Bounds from concavity in the extended Hubbard model of poly(p-phenylene vinylene)

An infinite chain of C8H6 units is modelled by one π orbital on each of the sites A, B, C, D, E, F, G, L (carbon). Each cell's bonds, with the far end's cell offset in brackets, are of four types:
  α: G–L, with t = 2.6
  β: A–B, A–F, C–D, D–E, with t = 2.4
  γ: B–C, E–F, with t = 2.4
  δ: D–G, L–A(1), with t = 2.2
Coordination numbers are 3 for A and D, and 2 for B, C, E, F, G and L.

  H = Σ_bonds [−t T_ij + V q_i q_j] + Σ_sites (U/2) q_i²,

with T_ij = Σ_σ (c†_iσ c_jσ + h.c.) and q_i = n_i − 1. Here V = 1.5 and U = 6. Energies are in eV. There is n = 1 electron per site, and e is the ground-state energy per site. What do energy bounds at other values of U prove about w = ⟨∂H/∂U⟩ per site, in any ground state at U = 6?

Bounds on e and w are rounded outwards (lower ones down, upper ones up). Gaps come from the printed numbers.

Here w = 0.125⟨q_i² on A and D⟩ + 0.25⟨q_i² on B, C, E and F⟩ + 0.125⟨q_i² on G and L⟩, averaged over equivalent terms. The ground state at U = 6 is a trial state at any other U, so e(U) ≤ e(6) + (U − 6)w. A lower bound at a larger U therefore limits w from below, and one at a smaller U from above.

Lower bounds come from Anderson's argument. In a symmetry-averaged state equivalent terms have equal means, so one cell of H has the same mean as any cluster operator h with the same total coefficient for each type of term. That mean is at least the lowest level of h over all particle numbers, or the sum of these if several clusters share h. The equivalent sites are A ~ D, B ~ C ~ E ~ F and G ~ L. The coefficients are optimized on the sites C0 D0 G0 L0 (I) and A0 B0 C0 F0 (II), and then on A0 B0 C0 D0 E0 F0 G0 L0, there with T_ij and S_i·S_j allowed on further pairs (S_i the spin at i), in 8 s a point. Sites are named by position, so B1 is site B of cell 1. Upper bounds are from matrix-product states of bond dimension up to 56. The gap between the two is given relative to the energy that the upper bound gains over uncorrelated sites, filled at random so as to minimize just the on-site terms. These have energy 0.

At U = 6, with sites numbered from 1 as listed, the coefficients on four sites round to
  h on I = −2.6 T_34 − 1.9 T_12 − 4.4 T_23 + 2.92 q_2² + 0.82 q_1² + 5.51 q_3² + 0.49 q_4² + 1.5 q_3 q_4 + 1.1 q_1 q_2 + 3 q_2 q_3.
  h on II = −6.08 T_12 − 1.62 T_14 − 4.8 T_23 + 3.08 q_1² + 9.45 q_2² + 1.97 q_3² − 0.24 q_4² + 4.71 q_1 q_2 + 0.19 q_1 q_4 + 3 q_2 q_3.
With 0, 1, 2, … electrons the lowest levels are about 15.34, 1.69, −6.66, −8.40, −9.504, −8.40, −6.66, 1.69, 15.34 on I; 22.16, 0.80, −10.53, −12.31, −13.128, −12.31, −10.53, 0.80, 22.16 on II. The proved minima give e ≥ [−9.5043 − 13.1279]/8 ≥ −2.830.

At U = 12, the coefficients on four sites round to
  h on I = −2.6 T_34 − 1.86 T_12 − 4.4 T_23 + 5.94 q_2² + 1.45 q_1² + 11.47 q_3² + 0.53 q_4² + 1.5 q_3 q_4 + 1.07 q_1 q_2 + 3 q_2 q_3.
  h on II = −6 T_12 − 1.74 T_14 − 4.8 T_23 + 6.06 q_1² + 20.02 q_2² + 3.36 q_3² − 0.83 q_4² + 6.03 q_1 q_2 − 1.1 q_1 q_4 + 3 q_2 q_3.
The levels are about 24.96, 6.29, −3.33, −5.22, −6.313, −5.22, −3.33, 6.29, 24.96 on I; 36.54, 4.84, −6.01, −8.660, −8.673, −8.660, −6.01, 4.84, 36.54 on II. The proved minima give e ≥ [−6.3130 − 8.6734]/8 ≥ −1.874.

The table's other lower bounds, including all those on 8 sites, come from separate certificates that are not shown. Unless stated otherwise, what follows uses the better lower bound in each row.
U | lower bound, 4 sites | lower bound, 8 sites | upper bound | gap
0 | −4.296 | −3.770 | – | –
1.5 | −3.877 | −3.355 | – | –
3 | −3.495 | −2.979 | −2.883 | 3.3%
4.5 | −3.145 | −2.640 | – | –
6 | −2.830 | −2.337 | −2.250 | 3.9%
9 | −2.293 | −1.835 | – | –
12 | −1.874 | −1.464 | −1.411 | 3.8%
18 | −1.309 | −1.005 | – | –
24 | −0.979 | −0.756 | – | –

The chords from U = 6 are:
  to 0: w ≤ (−2.250 + 3.770)/6 ≤ 0.254
  to 1.5: w ≤ (−2.250 + 3.355)/4.5 ≤ 0.246
  to 3: w ≤ (−2.250 + 2.979)/3 ≤ 0.243
  to 4.5: w ≤ (−2.250 + 2.640)/1.5 ≤ 0.260
  to 9: w ≥ (−1.835 + 2.250)/3 ≥ 0.138
  to 12: w ≥ (−1.464 + 2.250)/6 ≥ 0.131
  to 18: w ≥ (−1.005 + 2.250)/12 ≥ 0.103
  to 24: w ≥ (−0.756 + 2.250)/18 ≥ 0.083
So 0.138 ≤ w ≤ 0.243, from U = 9 and 3. The trial state has 0.186 (uncertified). With four sites the range is 0.078 to 0.341. The short chord to 4.5 is not the best, and over so small a step the gap 0.087 amounts to 0.058 in w.

At U = 3 the best chords go to 6 and 0: w ≥ (−2.337 + 2.883)/3 ≥ 0.182 and w ≤ (−2.883 + 3.770)/3 ≤ 0.296, against 0.236 in the trial state.
At U = 12 the best chords go to 18 and 9: w ≥ (−1.005 + 1.411)/6 ≥ 0.067 and w ≤ (−1.411 + 1.835)/3 ≤ 0.142, against 0.099 in the trial state.
Thus w falls by at least 0.04 from U = 3 to 12. Concavity also fills in the table: e(7.5) is at least the average of −2.337 and −1.835, so at least −2.086, and at most −2.250 + 1.5 × (0.243) ≤ −1.885 eV.